Four strictly correlated electrons in a dome-shaped cloud with a dome-shaped core

In continuous three-dimensional space, four electrons have a density ρ that is the sum of a part ∝ (1 − r²/4) for r < 2, holding 1, and a part ∝ (1 − r²/36)² for r < 6, holding 3. Pairs at distance d repel with w = 1/d. V is the least mean repulsion of any plan, a joint distribution of the 4 positions with density ρ.

Bounds on V are rounded outwards (lower ones down, upper ones up), and percentages come from the printed numbers.

A first bound uses only ∫r²ρ = 1·(12/7) + 3·12 = 264/7. As Σ_{i<j} d² = 4Σ|r_i|² − |Σr_i|², the mean d² of the 6 pairs is at most (2/3)·(264/7) ≈ 25.1, and since w is falling and convex in d², V is at least 6 times w at that d²: V ≥ 1.19.

Upper bounds. The mean number N(r) within r is 1, 2, … at r = 1.59, 2.79, 3.84. Cut ρ into 1600 thin shells of equal weight, deal them into 400 equally likely configurations, optimize each one's angles and rotate it at random. Placing electrons at N(r) = t, 1 + t, 2 + t, … for 0 < t < 1 gives V ≤ 1.39474, the zigzag t, 2 − t, 2 + t, 4 − t gives 1.36988, and annealing the deal gives 1.36920 (3 s).

Lower bounds. Suppose w ≥ g = u(r) + u(r′) + Σ_{l≤L} K_l(r, r′) P_l(cos θ) at all radii and mutual angles θ, where each kernel K_l is positive semidefinite. Summed over all pairs and self-pairs, its term is a sum of squared multipole moments, which average at least those of ρ (zero for l > 0). So V ≥ 3∫ρu + ½∬ρρK₀ − ½Σ∫ρK_l(r, r). A semidefinite program finds g in 16 radial splines, and interval arithmetic checks it everywhere, lowering it slightly where needed. Gaps to the best plan are relative to its repulsion:
L | unknowns | V ≥ | gap | time | g at r = r′ = 2.8
0 | 136 | 1.17428 | 14% | 5 s | 0.178
1 | 272 | 1.36871 | 0.036% | 7 s | 0.246 + 0.084 cos θ
2 | 408 | no gain | 0.036% | 8 s | 0.246 + 0.084 cos θ
3 | 544 | no gain | 0.036% | 7 s | 0.246 + 0.083 cos θ
Terms of g under 0.0005 in size are left out.

So 1.36871 ≤ V ≤ 1.36920. What follows is uncertified.

The bound's derivative approximates the Kantorovich potential v = δV/δρ; a trap −v would balance the repulsion. The last three columns are averages over the best plan, for an electron at r and for the count within r:
r | N(r) | ρ | v − v(4.9) | r² × outward force | distance to nearest neighbour | count's variance
0.84 | 0.20 | 0.075 | 0.543 | 0.08 | 3.2 | 0.16
1.3 | 0.64 | 0.056 | 0.480 | 0.26 | 3.0 | 0.23
1.6 | 1.02 | 0.039 | 0.433 | 0.41 | 3.0 | 0.11
2 | 1.42 | 0.011 | 0.366 | 0.65 | 3.0 | 0.24
2.5 | 1.76 | 0.0099 | 0.288 | 0.97 | 3.2 | 0.30
3 | 2.19 | 0.0082 | 0.214 | 1.27 | 3.5 | 0.39
3.4 | 2.57 | 0.0067 | 0.160 | 1.48 | 3.6 | 0.31
3.8 | 2.96 | 0.0052 | 0.111 | 1.68 | 4.1 | 0.27
4.3 | 3.40 | 0.0034 | 0.0569 | 1.89 | 4.5 | 0.24
4.9 | 3.79 | 0.0016 | 0 | 2.11 | 5.0 | 0.17

How closely the rounded series for g follow w at r = r′ = 2.8:
θ | w | L = 1
15° | 1.368 | 0.327
30° | 0.690 | 0.319
45° | 0.467 | 0.305
60° | 0.357 | 0.288
75° | 0.293 | 0.268
90° | 0.253 | 0.246
105° | 0.225 | 0.224
120° | 0.206 | 0.204
150° | 0.185 | 0.173
180° | 0.179 | 0.162

Each program's dual is a relaxed pair distribution. In any plan 4 + 2⟨Σ_{i<j} P_l(cos θ)⟩ is a mean square, but these distributions need to keep it nonnegative only for l ≤ L:
l | L = 1 | plan
1 | 0.2 | 0.2
2 | 0.7 | 0.7
3 | 7 | 7
4 | 4 | 4
5 | 2.1 | 2.3
6 | 5 | 5

Some of the plan's configurations, as radii and angles from the outermost, with their repulsion before rounding:
3.7 at 0°, 3.5 at 116°, 3.0 at 113°, 0.66 at 95°: repulsion 1.37
4.6 at 0°, 2.8 at 113°, 2.6 at 111°, 0.97 at 82°: repulsion 1.37
4.5 at 0°, 3.4 at 121°, 2.0 at 102°, 1.2 at 88°: repulsion 1.37
5.2 at 0°, 2.7 at 113°, 2.1 at 102°, 1.4 at 87°: repulsion 1.37
5.1 at 0°, 2.9 at 117°, 1.7 at 96°, 1.5 at 91°: repulsion 1.37